Umbrella motion of 3-aminopyridazine

Let x measure the pyramidal distortion at the N of NH₂ in 3-aminopyridazine (SMILES Nc1cccnn1), as mass-weighted distance from planarity along a relaxed path, in units of 0.65 √u Å. In cm⁻¹, on the whole line,

H = −39.9 d²/dx² + V, V = −978x² + 781x⁴.

V was fitted to MP2/def2-TZVP energies for |x| ≤ 1.0 (rms error 5 cm⁻¹); the rounded numbers define H. Bound the lowest even and odd levels, E₀ and E₁, and their difference δ. All claims are about this model, not about experiment.

Bounds, including derived ones and any figure marked "at most", are rounded outwards (lower ones down, upper ones up). Widths, ratios and the percentage come from the printed numbers.

V has minima of −306.2 at x = ±0.791, with harmonic quantum 558.7. A tangent to V as a function of x² is an oscillator that lies under it:

V ≈ −321.9 + 24.804x² + 781(x² − 0.642)².

Dropping the last term gives E₀ ≥ −291, from −321.9 + √(39.9·24.804). That falls short of the best upper bound below by 93% of the zero-point energy, 203.5. The tangent at x² = 0.73 gives E₁ ≥ −175, from −416.2 + 3√(39.9·162.26).

Bazley and Fox keep part of what was dropped: R² ≥ RPR for any projector P. For that take

V = −4131.49 + 2614.6x² + 781(x² − 2.3)².

Its oscillator has states |n⟩ at −4131.49 + 322.990(2n + 1), and R = x² − 2.3 has ⟨n|R|n⟩ = 0.06177(2n + 1) − 2.3 and ⟨n + 2|R|n⟩ = 0.06177√((n + 1)(n + 2)). The rest of V is 781R². With P on the first N states of a given parity, only finitely many levels move. For N = 1, R|0⟩ = −2.238|0⟩ + 0.08735|2⟩, so the even block is

[104.1, −152.7; −152.7, −2510.6],

with lowest eigenvalue at least −2520; the first unmoved even level is −1225. The smaller of the two bounds E₀, and is still below the tangent bound. Upper ends in the table are Ritz values in the same N + 1 states.

N | E₀ | E₁ | δ | width/final δ | time
1 | [−2520, −19] | [−1881, 86] | [−1862, 2606] | 55 | 6 ms
2 | [−1251, −81] | [−637, −2] | [−556, 1249] | 22 | 8 ms
4 | [−103.51, −102.68] | [−22.2, −20.7] | [80.4, 82.9] | 0.031 | 8 ms
6 | [−102.7039, −102.7005] | [−20.7543, −20.7514] | [81.9462, 81.9525] | 7.7×10⁻⁵ | 9 ms
8 | [−102.700964, −102.700908] | [−20.751636, −20.751616] | [81.949272, 81.949348] | 9.3×10⁻⁷ | 10 ms

The two brackets separate at N = 4. At N = 2 the lower bound on E₀ is off by at most 1200 and the upper one by at most 22. The last row also gives E₂ in [302.0667, 302.0679] and E₃ in [625.92213, 625.92265]. Since E₀ < V(0) = 0, the ground state of 3-aminopyridazine dips at planarity; the higher eigenvalues of the last row's matrices show that exactly 2 levels lie below the barrier. E₃ − E₂ is 4.0 times δ. The semiclassical estimate 558.7·exp(−0.215)/√(eπ) = 154, with the barrier integral at the harmonic level, is 1.88 times δ.

With the same V and other masses, and R chosen afresh for each:

change | kinetic coefficient | N | E₀ | δ | lower end/81.949272
D for H on the N of NH₂ | 22.8 | 10 | [−133.593, −133.592] | [32.214, 32.215] | 0.393
T for H on the N of NH₂ | 16.7 | 10 | [−150.374, −150.373] | [16.795, 16.796] | 0.205

Gaps and ratios use the printed bounds unless stated. Intermediate decimals and uncertified values are each rounded from full precision. The final bounds are the row N = 8, and the worked block is the row N = 1.